Weighted Anderson clusters for the spin-½ Heisenberg trimerized chain

Each cell n ∈ ℤ has spins aₙ, bₙ and cₙ of length ½ (ħ = 1), and

H = Σₙ [aₙ·bₙ + bₙ·cₙ + 1.5 cₙ·aₙ₊₁].

Bound the ground-state energy per cell, e, by sharing each coupling among its copies in a finite cluster, equally and then optimally.

Gaps and percentage ranges come from the printed, rounded bounds, and the ranges are rounded outwards (lower ends down, upper ends up).

If the translates of K add up to H, then e is at least K's lowest level. All bounds are verified and rounded outwards. On the consecutive sites b₁, c₁, a₂, b₂ (written b₁…b₂), equal shares give

K = a₂·b₂ + b₁·c₁ + (3/2) c₁·a₂.

For total spin 0, with b₁ + c₁ of length 0 or 1, the matrix is [[−3/2, 3√3/8], [3√3/8, −1/4]]. The sectors of K begin at −(7 + 2√13)/8 ≈ −1.7764 for total spin 0 (2 multiplets), −1.276 for 1 (3) and 0.875 for 2 (1). So e ≥ −1.777.

On a₁…b₂, equal shares give

K = (1/2) (a₁·b₁ + a₂·b₂) + b₁·c₁ + (3/2) c₁·a₂.

The sectors of K begin at −1.678 for total spin ½ (5 multiplets), −1.147 for 3/2 (4) and 0.875 for 5/2 (1). So e ≥ −1.678.

The lowest multiplet has ⟨a₁·b₁⟩ = −0.61 and ⟨a₂·b₂⟩ = −0.27. To first order, moving part of a positive coupling to a copy with a higher mean raises the level. Optimizing and rounding gives

K = 0.35 a₁·b₁ + 0.65 a₂·b₂ + b₁·c₁ + 1.5 c₁·a₂.

The sectors of K begin at −1.6504 for total spin ½, −1.175 for 3/2 and 0.875 for 5/2. So e ≥ −1.651.

Matrix-product states of bond dimension χ give e ≤ −1.524 (χ = 2), −1.566 (χ = 4), −1.572 (χ = 8) and −1.573 (χ = 16 to 48). For 13 of the 31 clusters tried, picked by their results, the table has the lower bound with equal shares, that level's total spin, and the bound with optimized shares. A gap is the distance to −1.573 as a fraction of |e| ≈ 1.573.

cluster | spins | states | equal shares | total spin | gap | optimized | gap | time
b₁…b₂ | 4 | 16 | −1.777 | 0 | 13% | −1.777 | 13% | 0.01 s
c₁…a₃ | 5 | 32 | −1.651 | ½ | 5.0% | −1.651 | 5.0% | 0.01 s
b₁…a₃ | 6 | 64 | −1.810 | 0 | 15% | −1.651 | 5.0% | 0.02 s
b₁…b₃ | 7 | 128 | −1.627 | ½ | 3.4% | −1.610 | 2.4% | 0.02 s
a₁…b₃ | 8 | 256 | −1.688 | 0 | 7.3% | −1.610 | 2.4% | 0.07 s
b₁…a₄ | 9 | 512 | −1.660 | ½ | 5.5% | −1.599 | 1.7% | 0.04 s
a₁…a₄ | 10 | 1024 | −1.697 | 0 | 7.9% | −1.599 | 1.7% | 0.2 s
b₁…b₄ | 10 | 1024 | −1.637 | 0 | 4.1% | −1.599 | 1.7% | 0.2 s
c₁…c₄ | 10 | 1024 | −1.697 | 0 | 7.9% | −1.599 | 1.7% | 0.2 s
c₁…a₅ | 11 | 2048 | −1.632 | ½ | 3.8% | −1.592 | 1.2% | 0.2 s
b₁…a₅ | 12 | 4096 | −1.653 | 0 | 5.1% | −1.592 | 1.2% | 0.5 s
b₁…b₅ | 13 | 8192 | −1.607 | ½ | 2.2% | −1.586 | 0.83% | 0.3 s
a₁…b₅ | 14 | 16384 | −1.639 | 0 | 4.2% | −1.586 | 0.83% | 2 s

So −1.586 ≤ e ≤ −1.573. The lower bound comes from the row b₁…b₅, whose shares are listed below. Optimized, b₁…a₄ already beats the −1.607 of 13 spins with equal shares. On c₁…a₅ optimizing gains 0.040. With the rest kept equal, reweighting aₙ·bₙ and bₙ·cₙ alone recovers 37% of the unrounded gain; cₙ·aₙ₊₁ alone, 72% (separate gains need not add up).

On b₁…b₅, the rounded shares below, listed from left to right, prove e ≥ −1.586. At the optimum, some state of the lowest level gives all copies of a term one mean. The means are uncertified.

term | copies' means at equal shares | new shares | common mean at the optimum | trial state
aₙ·bₙ | −0.47, −0.37, −0.34, −0.53 | 0.2, 0.41, 0.32, 0.07 | −0.399 | −0.390
bₙ·cₙ | −0.53, −0.34, −0.37, −0.47 | 0.07, 0.32, 0.41, 0.2 | −0.399 | −0.390
cₙ·aₙ₊₁ | −0.45, −0.55, −0.55, −0.45 | 0.19, 0.56, 0.56, 0.19 | −0.526 | −0.529

The classical energy is −0.875, so fluctuations deepen it by 79.7 to 81.3%. Linear spin-wave theory gives −1.5246, above [−1.586, −1.573].

With coupling J on cₙ·aₙ₊₁, the cluster a₁…b₂ has these rounded best shares. The upper bounds use χ ≤ 16.

J | equal-share bound | shares of aₙ·bₙ | e ≥ | e ≤
0.375 | −1.209 | 0.75, 0.25 | −1.136 | −1.094
0.75 | −1.300 | 0.6, 0.4 | −1.289 | −1.224
2.25 | −2.176 | 0.25, 0.75 | −2.079 | −2.005
3 | −2.708 | 0.1, 0.9 | −2.550 | −2.488